Classical Heisenberg spins on the edge-centred cubic lattice, with J₁ and J₃

The infinite edge-centred cubic lattice consists of the integer points (x, y, z) with no odd coordinate (type A) or one (type B), with metric R² = x² + y² + z². Each site has a classical unit vector S in three dimensions, and H = Σ J Sᵢ·Sⱼ, counting each pair once, with couplings labelled by symmetry class.

class | R² | example | pairs per site
1 | 1 | (0,0,0) to (1,0,0), A–B | 3/2
3 | 4 | (0,1,0) to (2,1,0), B–B, no site at its midpoint | 3/2

Bound the ground-state energy per site, E₀, for (J₁, J₃) = (20, 9), (−3, 1), (−5, 2) and (2, 1).

Decimal bounds are rounded outwards (lower ones down, upper ones up). Gaps come from the printed bounds.

The Luttinger–Tisza method relaxes |S| = 1 on every site to ⟨|S|²⟩ = 1 on average. The energy is then a quadratic form in Fourier modes, so E₀ ≥ min λ(k), where λ is the lowest eigenvalue of Λ = ½ Σ J e^(ik·r), summed over the separations r from one sublattice to another. Here k·r = ux + vy + wz, and the sublattices are those of (0,0,0), (0,0,1), (0,1,0) and (1,0,0). The nonzero upper entries are
Λ₁₂ = J₁ cos w
Λ₁₃ = J₁ cos v
Λ₁₄ = J₁ cos u
Λ₂₂ = J₃(cos 2u + cos 2v)
Λ₃₃ = J₃(cos 2u + cos 2w)
Λ₄₄ = J₃(cos 2v + cos 2w)

Symmetric points of the zone, with some exact eigenvalues, are:
k₁ = (0°, 0°, 0°): 2J₃ (×2), and two more
k₂ = (90°, 0°, 0°): 0, 2J₃, and two more
k₃ = (90°, 90°, 0°): 0 (×2), and two more
k₄ = (90°, 90°, 90°): −2J₃ (×3), 0

For (20, 9), in terms of each class's mean C = ⟨Sᵢ·Sⱼ⟩, the energy per site is E = 30C₁ + (27/2)C₃ ≥ −87/2.
In floating point, λ = −26.7911, −28.2843, −30.9317, −18 at the symmetric points. The least found is −30.9317, at k₃. A grid of N steps along each reciprocal period misses at most B(2π/N)²/8, where B sums bounds on Λ's second derivatives in those phases. With B = 27, the grids N = 8, 64, 8192 (refined only where needed, in interval arithmetic) each have the least λ = −30.9317, and so prove E₀ ≥ −33.1, −30.965, −30.9318, in 0.4 s. The eigenvector at (90°, 90°, 0°) would need |S|² = (1.18, 2.82, 0, 0) on the sublattices.
Lyons and Kaplan fix ⟨|S|²⟩ on each type of site, so a shift of Λ’s diagonal that sums to zero costs unit spins nothing. Adding 42/11 on A and −14/11 on B lifts the least λ to −30.8205, at k₃. With B = 27, the grid N = 8192 has the least λ = −30.8205, and so proves E₀ ≥ −30.8206, in 0.3 s.
Coplanar spins at azimuth k·r + φ on the site at r (one φ for each sublattice), with k = (123.7°, 56.3°, 56.3°), φ = (0°, 180°, 180°, 0°), all at polar angle 90° (as whenever none is given), have C = (−0.554844, −0.384295) and E ≤ −21.8333. Noncoplanar spins, optimized in the 16-site cell with periods (2,2,2), (2,−2,2), (−2,2,2) (directions not listed), have C = (−0.57735, −1) and E ≤ −30.8205. So −30.8206 ≤ E₀ ≤ −30.8205. Relative to the size of the upper bound, the gaps were 41% (bonds), 0.36% (Luttinger–Tisza) and 0.00032% (Lyons–Kaplan, all from the grid and rounding).

For (−3, 1), E = −(9/2)C₁ + (3/2)C₃ ≥ −6.
Here λ = −4.2915, −4.2426, −4.1623, −2 at the symmetric points. The least found is −4.2915, at k₁. With B = 3, the grids N = 8, 64, 8192 each have the least λ = −4.2915, and so prove E₀ ≥ −4.53, −4.2952, −4.2916, in 0.4 s. The eigenvector at (0°, 0°, 0°) would need |S|² = (2.38, 0.54, 0.54, 0.54) on the sublattices.
Adding 21/19 on A and −7/19 on B lifts the least λ to −4.0981, at k₃. With B = 3, the grid N = 8192 has the least λ = −4.09808, and so proves E₀ ≥ −4.0981, in 0.3 s.
Coplanar spins with k = (41.4°, −41.4°, 41.4°), φ = (0°, 0°, 0°, 0°) have C = (0.75011107, 0.12533323) and E ≤ −3.1874. Coplanar spins with k = (0°, 90°, 0°), φ = (180°, 180°, 180°, 180°) and polar angles (38.1°, 56.1°, 0°, 56.1°) have C = (0.89635, 0.54072) and E ≤ −3.2224. Noncoplanar spins, optimized in the 16-site cell with periods (2,2,2), (2,−2,2), (−2,2,2) (directions not listed), have C = (0.57735, −1) and E ≤ −4.0980. So −4.0981 ≤ E₀ ≤ −4.0980. The gaps were 46% (bonds), 4.7% (Luttinger–Tisza) and 0.0024% (Lyons–Kaplan, all from the grid and rounding).

For (−5, 2), E = −(15/2)C₁ + 3C₃ ≥ −21/2.
Here λ = −6.8882, −7.0711, −7.3852, −4 at the symmetric points. The least found is −7.3852, at k₃. With B = 6, the grids N = 8, 64, 8192 each have the least λ = −7.38516, and so prove E₀ ≥ −7.85, −7.3924, −7.3852, in 0.4 s. The eigenvector at (90°, 90°, 0°) would need |S|² = (1.26, 2.74, 0, 0) on the sublattices.
Adding 4/3 on A and −4/9 on B lifts the least λ to −7.3301, at k₃. With B = 6, the grid N = 8192 has the least λ = −7.3301, and so proves E₀ ≥ −7.3302, in 0.3 s.
Coplanar spins with k = (128.7°, 51.3°, −128.7°), φ = (0°, 180°, 0°, 180°) have C = (0.62524, −0.21814) and E ≤ −5.3437. Noncoplanar spins, optimized in the 16-site cell with periods (2,2,2), (2,−2,2), (−2,2,2) (directions not listed), have C = (0.57735, −1) and E ≤ −7.3301. So −7.3302 ≤ E₀ ≤ −7.3301. The gaps were 43% (bonds), 0.75% (Luttinger–Tisza) and 0.0014% (Lyons–Kaplan, all from the grid and rounding).

For (2, 1), E = 3C₁ + (3/2)C₃ ≥ −9/2.
Here λ = −2.6056, −2.8284, −3.2361, −2 at the symmetric points. The least found is −3.2361, at k₃. With B = 3, the grids N = 8, 64, 8192 each have the least λ = −3.23607, and so prove E₀ ≥ −3.47, −3.2397, −3.2361, in 0.3 s. The eigenvector at (90°, 90°, 0°) would need |S|² = (1.11, 2.89, 0, 0) on the sublattices.
Adding 3/13 on A and −1/13 on B lifts the least λ to −3.2321, at k₃. With B = 3, the grid N = 8192 has the least λ = −3.23205, and so proves E₀ ≥ −3.2321, in 0.3 s.
Coplanar spins with k = (120°, −60°, 60°), φ = (0°, 180°, 180°, 0°) have C = (−1/2, −1/2) and E = −9/4. Noncoplanar spins, optimized in the 16-site cell with periods (2,2,2), (2,−2,2), (−2,2,2) (directions not listed), have C = (−0.57735, −1) and E ≤ −3.2320. So −3.2321 ≤ E₀ ≤ −3.2320. The gaps were 39% (bonds), 0.13% (Luttinger–Tisza) and 0.0031% (Lyons–Kaplan, all from the grid and rounding).